The transverse-field Ising model on a ring of 7 with second-neighbour bonds, at Γ = 4

With Pauli matrices on 7 sites, H = C − Γ Σ Xᵢ and C = Σ J ZᵢZⱼ over 14 bonds:
J = 1 on 1–2, 1–3, 1–6, 1–7, 2–3, 2–4, 2–7, 3–4, 3–5, 4–5, 4–6, 5–6, 5–7, 6–7
Bound the lowest energy E₀.

Bounds are rounded outwards (lower ones down, upper ones up), and the values g(b) are rounded down before they are summed. Errors come from the printed bounds.

C is least, −6, in 14 configurations, such as {1,2,5} down, which frustrates 1–2, 3–4, 4–6, 6–7. So −6 − 7×4 = −34 ≤ E₀ ≤ −28, the energy with every X = 1. Give each site half of its bonds' energy, of size at most ½Σ|J|. Xᵢ anticommutes with that, so E₀ ≥ −7×√(4² + 2²) ≥ −31.305. That ignores frustration. Sharing out only 0.95C, and bounding the rest by C's minimum, E₀ ≥ −0.05×6 − 7×√(4² + 1.9²) ≥ −31.299.

No off-diagonal element is positive, so E₀ ≥ min Hψ/ψ over configurations, for any ψ > 0 (Barta). Take ψ = r^(C/2) with r = 0.896. If flipping site i raises C by 2bᵢ, then Hψ/ψ = Σ g(bᵢ) with g(b) = −b/2 − 4×0.896ᵇ, which is at least −4.579 at b = 4, −4.212 at 2, −4 at 0, −3.983 at −2, −4.207 at −4. The worst configuration at each value of C:
C | configurations | down spins of the worst | Hψ/ψ
−6 | 14 | {1,2,5} | g(4) + 4g(2) + 2g(0) ≥ −29.427
−2 | 56 | {1,4} | 2g(4) + 3g(0) + 2g(−2) ≥ −29.124
2 | 42 | {1,2} | 2g(2) + 2g(0) + 2g(−2) + g(−4) ≥ −28.597
6 | 14 | {1} | g(4) + 4g(−2) + 2g(−4) ≥ −28.925
14 | 2 | {} | 7g(−4) ≥ −29.449
So Barta's bound is E₀ ≥ −29.449.

The eigenvector certifies −28.76917 ≤ E₀ ≤ −28.76916. It has mean X ≈ 0.97, and weight ≈ 0.21 on the 14 minima of C. Optimized Barta and Rayleigh bounds, with sizes counted after symmetry, and errors from that upper end relative to the 0.76916 that it gains below −28:
  log ψ ∝ C (1 parameter): −29.427 (86%) and −28.7597 (1.2%)
  a weight per bond (2 parameters): −29.178 (53%) and −28.7614 (1.0%)
  + ZᵢZⱼ at distance 2 (3 parameters): −28.796 (3.5%) and −28.76913 (<0.01%)
  + any function of each bᵢ (5 parameters): −28.7751 (0.77%) and −28.76916 (<0.01%)
Minimizing ⟨H⟩ subject only to ⟨O†O⟩ ≥ 0 needs no enumeration. It gives −28.784 (1.9%; 10 moments) with O spanned by 1 and single Paulis, −28.784 (1.9%; 20 moments) with bond ZZ too and −28.76919 (<0.01%; 98 moments, 0.2 s) with all bond strings.

The two simple lower bounds at other fields, each retuned, with wC shared out among the sites and the rest bounded by C's minimum:
Γ | w | anticommutation ≥ | r | Barta ≥ | E₀ ≤
0.25 | 0.05 | −7.59 | 0.54 | −6.82 | −6.60
1 | 0.25 | −12.33 | 0.732 | −10.44 | −9.58
3 | 0.7 | −24.98 | 0.8693 | −22.79 | −21.99
10 | 1 | −71.39 | 0.9536 | −70.66 | −70.32